Particular solutions in a convex pentagon

The vertices are A(0, 0), B(3, 1), C(5, 2), D(1, 2) and E(0, 1), anticlockwise. Enclose the lowest eigenvalues of the continuum −∇² with hard walls.

Bounds are rounded outwards (lower ones down, upper ones up), and the relative error ε is rounded up.

In polar coordinates about a corner, with θ = 0 on the next side and continuous across the polygon, write [ν] = J_ν(2.48r) sin νθ. If ν is a multiple of 180°/angle, this vanishes on both adjacent sides. The sum u of the terms below solves −∇²u = 2.48²u exactly, and is fitted to be small on the walls. Every fit starts from an accurate finite-element estimate of the level.

corner | angle | terms | r, θ at (1.4, 1.2) | value there
A | 71.57° | −0.59[2.515] − 0.34[5.030] | 1.844, 22.2° | −0.236
B | 171.87° | −0.42[1.047] + 0.84[2.095] − 0.9[3.142] − 0.09[4.189] + 0.25[5.237] | 1.612, 146.3° | −0.582
C | 26.57° | 1.62[6.776] | 3.688, 12.5° | 0.486
D | 135° | 1.63[4/3] − 0.62[8/3] + 1.07[4] + 0.22[16/3] | 0.8944, 71.6° | 0.856
E | 135° | 0.77[4/3] − 0.52[8/3] + 0.69[4] | 1.414, 98.1° | 0.472

side | u at its midpoint, corner by corner | proved bound on its size along the side
AB | 0.167 − 0.114 − 0.029 = 0.024 | 0.025
BC | 0.0029 − 0.1202 + 0.0996 = −0.0177 | 0.020
CD | 0.0274 + 0.1219 − 0.1426 = 0.0067 | 0.019
DE | −0.1505 + 0.2522 − 0.0916 = 0.0101 | 0.016
EA | 0.2189 − 0.3517 + 0.1353 = 0.0025 | 0.0098

On the disc of radius 0.65 about (1.4, 1.2), the angular mean of u is 0.996 J₀(2.48r), whose square integrates to 0.996²π×0.65²(J₀² + J₁²), with J₀ = 0.449 and J₁ = 0.571 at the rim. So ‖u‖ ≥ 0.833. Then ε = (wall maximum)√area/‖u‖ ≤ 0.025√5/0.833 ≤ 0.068, and Moler–Payne puts a level between 2.48²/(1 ± ε), in [5.75, 6.60]. It is λ₁, since finite elements prove λ₂ ≥ 9.80. Longer sums, with the wavenumber refitted, give:

terms | relative error ε | lower | upper | time
16 | 0.054 | 5.90 | 6.58 | 0.2 s
24 | 0.0073 | 6.206 | 6.299 | 0.2 s
32 | 0.00052 | 6.2492 | 6.2558 | 0.3 s
40 | 2.5×10⁻⁵ | 6.25231 | 6.25264 | 0.4 s
48 | 3.8×10⁻⁶ | 6.252452 | 6.252500 | 0.4 s

With one corner left out and all 32 terms placed at the others, ε is 0.049 without D (ν = 4/3), 0.019 without E (ν = 4/3), 0.0092 without B (ν = 1.047), 0.0014 without C (ν = 6.776) and 0.0012 without A (ν = 2.515).

Higher levels are enclosed in the same way, and numbered by finite-element bounds on their neighbours.

level | the one before ≤ | the next ≥ | ε, 48 terms | enclosure
2 | 6.26 | 13.6 | 2.2×10⁻⁵ | 9.89634 to 9.89679
3 | 9.90 | 17.9 | 7.6×10⁻⁵ | 13.7793 to 13.7815
4 | 13.8 | 21.0 | 0.00025 | 18.2156 to 18.2248